A bulk donor with Rashba coupling

In effective atomic units, H = ½p² + 1.5(σ_xp_y − σ_yp_x) − 1/r, with Pauli matrices σ. Enclose E, the lowest level with J_z = L_z + σ_z/2 = 1/2 and even parity in z, in the 3D continuum.

Bounds are rounded outwards (lower ones down, upper ones up). Gaps and percentages come from the printed numbers.

Without the attraction, H₀ has the lowest band ½p² − √((1.5p_y)² + (1.5p_x)²). Its minimum is at |p| = 1.5, where the energy is E₀ = −1.5²/2 = −1.125.

Absorbing the coupling into a matrix gauge field costs at most (2.25 + 2.25)/2, so the diamagnetic inequality gives E ≥ −0.5 − 2.25 = −2.75. Giving 0.195p² to the attraction puts its lowest level in this sector, n = 1, at −0.5/0.39. Then the band of H₀ − 0.195p² starts at −1.5²/1.22 = −225/122. Together, E ≥ −3.1264. From above, the trial function e^(−λr) with nℓ, m, spin = 1s, 0, ↑ has ⟨H⟩ = 0.5λ² − λ, and λ = 1 gives E ≤ −0.5.

To prove E ≥ ε, show that H − ε has no negative eigenvalue. For a share t of the kinetic energy, write H − ε = [t(p² + λ²)/2 − 1/r] + W. The bracket is diagonal in the Sturmians, which are Coulomb functions with the common exponent λ and ⟨1/r⟩ = 1. Its entries are tλn − 1, with n = radial nodes + ℓ + 1, so only the first few are negative. If W ≥ 0, then W ≥ WP(PWP)⁻¹PW for any projector P (Aronszajn), and with P on a few Sturmians that leaves a finite matrix. For one function φ, with w = ⟨s, Wφ⟩ on each Sturmian s, the determinant changes sign, so that one negative eigenvalue is lifted, if ⟨φ, Wφ⟩ + Σw²/(tλn − 1) < 0. Sturmians left out of a table have w = 0.

Take t = 0.32, λ = 2.2 and ε = −2.43. Then the band of H₀ − 0.16p² starts at −1.5²/1.36 = −225/136. That is at least ε + tλ²/2 = −1.6556, so W ≥ 0. For the single Sturmian φ with nℓ, m, spin = 1s, 0, ↑,
  Wφ = [1.496/r + 0.01 + 1.5(σ_xp_y − σ_yp_x)]φ.
The table has each operator's element between s and φ at λ = 1. By scaling, w is their sum with the weights 0.01/2.2 ≈ 0.0045455 and 1.5, plus 1.496 for s = φ.
s (nℓ, m, spin) | overlap | σ_xp_y − σ_yp_x | w | tλn − 1 | w²/(tλn − 1)
1s, 0, ↑ | 1 | 0 | 1.501 | −0.296 | −7.611
2s, 0, ↑ | −√2/2 | 0 | −0.003214 | 0.408 | 2.5e-5
2p, 1, ↓ | 0 | −1 | −1.500 | 0.408 | 5.515
The last column and ⟨φ, Wφ⟩ = 1.501 add up to −0.59 < 0. That lifts the bracket's only negative entry, so E ≥ −2.43.

A mixture φ = Σ c·s does better, at t = 0.28, λ = 2 and ε = −2.2. Then the band of H₀ − 0.14p² starts at −1.5²/1.44 = −1.5625. That covers ε + tλ²/2 = −1.64. With ⟨X⟩ for ⟨s, Xφ⟩ at λ = 2,
  w = ⟨s, Wφ⟩ = 1.44·n·c + 0.2⟨1⟩ + 1.5⟨σ_xp_y − σ_yp_x⟩.
s (nℓ, m, spin) | c | ⟨1⟩ | ⟨σ_xp_y − σ_yp_x⟩ | w | tλn − 1 | w²/(tλn − 1)
1s, 0, ↑ | 5 | 2.5000 | −2.0000 | 4.7000 | −0.44 | −50.205
2s, 0, ↑ | 0 | −1.7678 | 0 | −0.35356 | 0.12 | 1.0417
2p, 1, ↓ | 2 | 2.0000 | −5.0000 | −1.3400 | 0.12 | 14.963
3s, 0, ↑ | 0 | 0 | 1.1547 | 1.7321 | 0.68 | 4.4120
3p, 1, ↓ | 0 | −1.0000 | 0 | −0.20000 | 0.68 | 0.0588
3d, 0, ↑ | 0 | 0 | −1.6330 | −2.4495 | 0.68 | 8.8236
Here Σ cw = 20.82 and the last column sums to −20.91. Their total is negative, so E ≥ −2.2.

Now P takes all Sturmians with n ≤ N. The upper bound is Rayleigh–Ritz's in the same shells, with its own λ, and both are checked in interval arithmetic.
N | functions | λ | t | lower | upper | gap/binding | seconds, given λ
1 | 1 | 2.2 | 0.32 | −2.43 | −0.5 | 2.3 | 0.008
2 | 3 | 2.1 | 0.27 | −2.14 | −1.69 | 0.54 | 0.008
3 | 6 | 2 | 0.255 | −2.026 | −1.873 | 0.18 | 0.009
5 | 15 | 2 | 0.24 | −1.9705 | −1.9580 | 0.015 | 0.008
7 | 28 | 2 | 0.24 | −1.96560 | −1.96476 | 0.0010 | 0.009
10 | 55 | 2 | 0.24 | −1.9652789 | −1.9652665 | 1.5e-5 | 0.01
14 | 105 | 2 | 0.24 | −1.965274157 | −1.965274117 | 4.8e-8 | 0.02
The binding energy obeys 0.840274117 ≤ E₀ − E ≤ 0.840274157, and relative gaps use its lower end. The earlier lower bounds fall short of the best upper one by 93% (diamagnetic inequality), 138% (shared kinetic energy), 55% (one-function projection) and 28% (mixture).

Perturbation theory from −1/2 adds −2.25 (ℓ = 1) at second order. Its total, −2.750, is below the best lower bound by 93% of the binding energy.

Keeping only the lowest angular momenta, at N = 10 and the same λ, with t searched afresh:
max ℓ | its weight in ψ at N = 14 (uncertified) | lower | upper
0 | 0.4842 | −2.45 | −0.4
1 | 0.3992 | −2.13 | −1.77
2 | 0.0805 | −2.018 | −1.907
3 | 0.0278 | −1.980 | −1.952
4 | 0.0061 | −1.9687 | −1.9615

The best Ritz function's moments (uncertified), with the first trial's in brackets, are ⟨1/r⟩ ≈ 1.36 (1.00), ⟨r⟩ ≈ 1.06 (1.50), ⟨σ_xp_y − σ_yp_x⟩ ≈ −1.71 (0) and ⟨σ_z⟩ ≈ 0.142 (1.00).

Varying a factor on the coupling:
factor | E₀ | binding at least | at most
0.3 | −0.10125 | 0.57576 | 0.57577
0.7 | −0.55125 | 0.73586 | 0.73593
1 | −1.125 | 0.84027 | 0.84028
1.4 | −2.205 | 0.95531 | 0.95532

The sector's lowest level of H + g(σ_xp_y − σ_yp_x) is concave in g, and its slope is the mean ⟨σ_xp_y − σ_yp_x⟩. So the chords between lower bounds at ±g and E ≤ −1.965274117 enclose that mean.
g | lower at g | lower at −g | mean ≥ | ≤
0.4 | −2.724702990 | −1.353334602 | −1.90 | −1.52
0.04 | −2.034551800 | −1.897470553 | −1.732 | −1.695
0.005 | −1.973853213 | −1.956718133 | −1.7159 | −1.7111